Closed-form bounds for heptacene in the Hubbard model

The molecule is C₃₀H₁₈, with the SMILES c1ccc2cc3cc4cc5cc6cc7ccccc7cc6cc5cc4cc3cc2c1. Its 30 carbons, numbered in that order, have one π orbital each, and the 36 bonds are 1–2–…–30, 1–30, 4–29, 6–27, 8–25, 10–23, 12–21 and 14–19. The Hamiltonian is H = −t Σ hᵢⱼ + U Σ nᵢ↑nᵢ↓, where hᵢⱼ = Σσ (c†ᵢσ cⱼσ + h.c.) hops along a bond. Here t = 1 and U = 3, so energies are in units of t.

We bracket E₀, the lowest energy of this finite lattice model with 30 π electrons, from the bond graph and its spectrum. Working figures are rounded, while bounds come from interval arithmetic.

Bounds are rounded outwards (lower ones down, upper ones up), and working figures to the nearest. Gaps and percentages come from the printed bounds, and a percentage after “at least” is rounded down.

The graph is bipartite, with the 15 atoms 1, 3, 5, 7, 9, 11, 13, 15, 17, 19, 21, 23, 25, 27 and 29 on one sublattice and 15 on the other, so by Lieb's theorem the ground state has spin 0. Its adjacency matrix A has no zero eigenvalues, and the eigenvalues are ±x, where y = x² solves y¹⁵ − 36y¹⁴ + 576y¹³ − … − 64 = 0. So x = 2.5243, 2.4142, 2.2365, 2, 1.7185, 1.5243, 1.4142 (twice), 1.2365, 1.1342, 1 (twice), 0.7185, 0.4142 and 0.1342. Dropping the repulsion gives E₀ ≥ −2Σx ≥ −41.768.

At half filling the repulsion equals 1.5Σ(nᵢ − 1)². Give each atom all of its repulsion and half of each hop. Its d neighbours act as one orbital with hopping √d/2, so that star's lowest energy is 0.75 − √(0.5625 + d). With 18 of degree 2 and 12 of degree 3, E₀ ≥ −18×0.8508 − 12×1.1375 = −28.9644.

Langer and Mattis's bound splits H − 22.5 by spin, into two copies of Tσ + 0.75Σsᵢ(nᵢσ − ½), where Tσ is one spin's hopping and sᵢ = 2nᵢ,−σ − 1 = ±1 is conserved. With s the diagonal matrix of those signs, each is at least −½tr√(A² + 0.5625 − 0.75(As + sA)). Changing sign on one sublattice reverses only the last term, so by concavity it can be dropped:
E₀ ≥ 22.5 − tr√(A² + 0.5625) ≈ 22.5 − 2(2.6334 + 2.5280 + 2.3589 + 2.1360 + 1.8750 + 1.6988 + 2×1.6008 + 1.4462 + 1.3597 + 2×1.2500 + 1.0386 + 0.8568 + 0.7619) = −26.2898, and the certified bound is E₀ ≥ −26.290.

Counting closed walks avoids the eigenvalues. From tr A² = 72, Jensen's inequality gives E₀ ≥ 22.5 − 30√(12/5 + 0.5625) ≥ −29.136. The graph has 36 bonds, 54 two-bond paths, 78 three-bond paths, 12 three-armed stars and seven 6-cycles, so tr A⁴ = 2×36 + 4×54 = 288 and tr A⁶ = 2×36 + 12×54 + 6×78 + 12×12 + 12×7 = 1416. The Gauss rule with these moments of y = x² has nodes at the roots of 24y² − 151y + 132, 1.049 and 5.243, with weights 20.336 and 9.664. It can only overestimate √(y + 0.5625), whose fourth derivative is negative, so E₀ ≥ −26.601, which recovers 89% of the 2.846 that Jensen lost.

For upper bounds, let the two spins fill the negative levels of −A with opposite staggered potentials ±Δ. At Δ = 0.8, with ω = √(x² + Δ²), each eigenvalue ±x contributes −x²/ω to the hopping energy and Δ/ω to the total staggered moment.

x | eigenvalues | ω | x²/ω | Δ/ω
2.5243 | 2 | 2.6480 | 2.4064 | 0.3021
2.4142 | 2 | 2.5433 | 2.2917 | 0.3146
2.2365 | 2 | 2.3753 | 2.1058 | 0.3368
2.0000 | 2 | 2.1541 | 1.8569 | 0.3714
1.7185 | 2 | 1.8956 | 1.5579 | 0.4220
1.5243 | 2 | 1.7215 | 1.3497 | 0.4647
1.4142 | 4 | 1.6248 | 1.2309 | 0.4924
1.2365 | 2 | 1.4727 | 1.0382 | 0.5432
1.1342 | 2 | 1.3880 | 0.9268 | 0.5764
1.0000 | 4 | 1.2806 | 0.7809 | 0.6247
0.7185 | 2 | 1.0753 | 0.4801 | 0.7440
0.4142 | 2 | 0.9009 | 0.1904 | 0.8880
0.1342 | 2 | 0.8112 | 0.0222 | 0.9862

The hopping energy is −36.4994, and the moment per atom is m = 0.54557. Each atom's double occupancy is (1 − mᵢ²)/4, and uneven moments only lower the total, so this spin-density wave's repulsion is at most 22.5(1 − m²) ≈ 15.8030, and E₀ ≤ −20.696. A self-consistent unrestricted determinant reaches −20.796, with |n↑ − n↓| = 0.63 (5, 7, 9, 11, 13, 20, 22, 24, 26, 28), 0.60 (3, 15, 18, 30), 0.57 (1, 2, 16, 17), 0.47 (6, 8, 10, 12, 21, 23, 25, 27) and 0.46 (4, 14, 19, 29) on the atoms in brackets.

The free determinant Φ can also be mixed with Σ(nᵢ↑ − ½)(nᵢ↓ − ½)Φ. Φ's bond orders pᵢⱼ = (sign A)ᵢⱼ are 0.578 (1–2), 0.743 (1–30), 0.528 (3–4), 0.623 (4–5), 0.471 (4–29), 0.576 (5–6), 0.600 (6–7), 0.447 (6–27), 0.588 (7–8), 0.593 (8–9) and 0.441 (8–25) up to symmetry. Before rounding, they have Σp⁴ = 4.7827 over all pairs and Σp³ = 7.4220 over bonds. By Wick's theorem the new state has norm² v = (30 + 2×4.7827)/16 = 2.4728, and lies (41.7676 + 2×7.4220)/(4v) = 5.7234 above Φ. This two-state mixture has about −19.2676 + 2.8617 − √(2.8617² + 9v), and gives E₀ ≤ −21.923.

A product of singlets puts the six-electron ground state on the hexagons {1, 2, 3, 4, 29, 30}, {6, 7, 8, 25, 26, 27}, {10, 11, 12, 21, 22, 23} and {14, 15, 16, 17, 18, 19} (at most −4.4333 each), and leaves one electron on each of atoms 5, 9, 13, 20, 24 and 28. The other 12 bonds average to zero, so E₀ ≤ −17.733.

With the two-state mixture, −26.290 ≤ E₀ ≤ −21.923, a gap of 20% of that state's binding energy from separate atoms. A matrix-product state of bond dimension 200 reaches −23.771, so at least 42% of that gap is on the upper side. Redoing the closed-form constructions at other U, with Δ retuned (to 0, the free determinant, for U ≤ 1), gives:

U | E₀ ≥ | ≤ spin-density wave | ≤ two-state mixture | ≤ product of singlets | gap to the best of these
0.5 | −38.301 | −38.017 | −38.123 | −29.100 | 0.47%
1 | −35.293 | −34.267 | −34.671 | −26.404 | 1.8%
2 | −30.276 | −26.850 | −28.157 | −21.637 | 7.5%
4 | −23.087 | −16.466 | −15.816 | −14.674 | 40%
8 | −15.060 | −8.784 | 8.193 | −8.192 | 71%
16 | −8.510 | −4.472 | 55.772 | −4.241 | 90%